The best order of 6 unequal line charges in a linear harmonic trap

6 classical particles move on the x axis: 3 of kind A (charge q = 3, trap energy 0.5x²), 2 of kind B (charge q = 4, trap energy 0.5x²) and 1 of kind C (charge q = 6, trap energy 0.5x²). A pair at distance r adds −qq′ ln r. Find the order in the ground state, and enclose its energy E₀.

Bounds, including the cost of other orders, are rounded outwards (lower ones down, upper ones up), and the closest rival's energy down and its slack up. Percentages come from the printed bounds.

Clusters first. Write each trap energy as kx²/2. The k total 6, so Lagrange's identity bounds the trap energy below by Σ_pairs kk′r²/12, and each pair can be minimized alone.
pair | number | energy | best r | minimum
AA | 3 | (1/12)r² − 9 ln r | 7.348 | −13.4504
AB | 6 | (1/12)r² − 12 ln r | 8.485 | −19.6600
AC | 3 | (1/12)r² − 18 ln r | 10.392 | −33.1392
BB | 1 | (1/12)r² − 16 ln r | 9.798 | −28.5148
BC | 2 | (1/12)r² − 24 ln r | 12 | −47.6378
So E₀ ≥ −381.52. The sum of a triple's three such pair energies has the minimum (certified as below) AAA −37.232 (×1), AAB −49.651 (×6), AAC −76.610 (×3), BAB −64.868 (×3), BAC −97.716 (×6), BBC −118.245 (×1). Each pair lies in 4 triples, and dividing the total by 4 gives E₀ ≥ −366.03. The 15 clusters of 4, divided by 6, give −355.43. The 6 clusters of 5, divided by 4, give −347.17.

In a fixed order each pair energy is convex in x′ − x, so it lies above its tangent at trial positions, a constant force qq′/r. The particles then decouple. With G the net force on one from the others, minimizing kx²/2 − Gx gives E ≥ E_trial − Σ (kx − G)²/(2k) for that whole order. Take BBAAAC at −8.9, −4.8, −1.4, 1.2, 4, 9.8. For each later particle, a row gives the distance, the pair energy and the force on that particle.
B₁ | 4.1, −22.5758, 3.902 | 7.5, −24.1788, 1.6 | 10.1, −27.7504, 1.188 | 12.9, −30.6867, 0.93 | 18.7, −70.2846, 1.283
B₂ | 3.4, −14.6853, 3.529 | 6, −21.5011, 2 | 8.8, −26.097, 1.364 | 14.6, −64.3445, 1.644
A₃ | 2.6, −8.5996, 3.462 | 5.4, −15.1776, 1.667 | 11.2, −43.4864, 1.607
A₄ | 2.8, −9.2666, 3.214 | 8.6, −38.7317, 2.093
A₅ | 5.8, −31.6414, 3.103
particle | G | kx | slack
B₁ | −8.903 | −8.9 | 4.5×10⁻⁶
B₂ | −4.635 | −4.8 | 0.014
A₃ | −1.607 | −1.4 | 0.021
A₄ | 1.343 | 1.2 | 0.010
A₅ | 4.072 | 4 | 0.0026
C₆ | 9.73 | 9.8 | 0.0025
The rows' pair energies sum to −175.4763 − 126.6279 − 67.2636 − 47.9983 − 31.6414, and the trap adds 108.8450. The minimum for BBAAAC is therefore in [−340.213, −340.162].

trial for BBAAAC | lower | upper | gap/(Σ_pairs qq′)
equal spacing 3.7 from −9.25, matched to the equilibrium | −355 | −334 | 9.7%
equilibrium rounded to 0.1 | −340.213 | −340.162 | 0.024%
equilibrium rounded to 0.01 | −340.17377 | −340.17361 | 7.4×10⁻⁵%
equilibrium rounded to 0.001 | −340.1736651 | −340.1736602 | 2.3×10⁻⁶%
Here Σ_pairs qq′ = 217. Measured from the final upper bound, the cluster bounds leave 19%, 12%, 7.0% and 3.2%.

The closest rival, BAAABC, taken at −8.6, −4.6, −1.8, 0.8, 4.2, 10, has the unbalanced forces 0.018, 0.123, −0.208, 0.119, −0.195, 0.143, so it can't go below its energy less its slack, −339.300 − 0.066 = −339.366. Certifying all 30 orders (up to reflection) at their equilibria, in interval arithmetic, took 0.06 s. The table has the lowest 14 and the highest two.
rank | order | spacings | E, at least
1 | BBAAAC | 4.13, 3.33, 2.66, 2.79, 5.75 | −340.1736615
2 | BAAABC | 4.01, 2.73, 2.65, 3.34, 5.90 | −339.315
3 | BABAAC | 3.99, 2.99, 3.05, 2.80, 5.75 | −337.46
4 | BAABAC | 4.00, 2.73, 3.01, 3.08, 5.73 | −337.16
5 | ABAABC | 3.11, 3.29, 2.67, 3.35, 5.90 | −332.94
6 | ABBAAC | 3.07, 3.55, 3.06, 2.80, 5.75 | −330.98
7 | ABABAC | 3.10, 3.29, 3.03, 3.08, 5.73 | −330.74
8 | AABABC | 2.97, 2.90, 3.07, 3.36, 5.89 | −329.88
9 | AAABBC | 2.99, 2.66, 2.98, 3.67, 5.87 | −329.20
10 | AABBAC | 2.96, 2.90, 3.45, 3.08, 5.73 | −327.62
11 | BAAACB | 4.01, 2.73, 2.67, 4.29, 4.48 | −325.42
12 | ACAABB | 3.41, 4.30, 2.70, 3.34, 4.12 | −320.13
13 | ABAACB | 3.10, 3.29, 2.69, 4.30, 4.47 | −318.96
14 | BAACAB | 4.00, 2.74, 3.71, 3.51, 3.96 | −317.70
29 | AACBBA | 2.92, 3.36, 4.24, 3.54, 3.03 | −301.49
30 | AABCBA | 2.94, 2.87, 4.18, 4.08, 3.01 | −300.96
The first equilibrium's energy is at most −340.1736614. So −340.1736615 ≤ E₀ ≤ −340.1736614, and the ground state is BBAAAC. Any inequivalent order costs at least 0.85 more, about 0.39% of Σ_pairs qq′.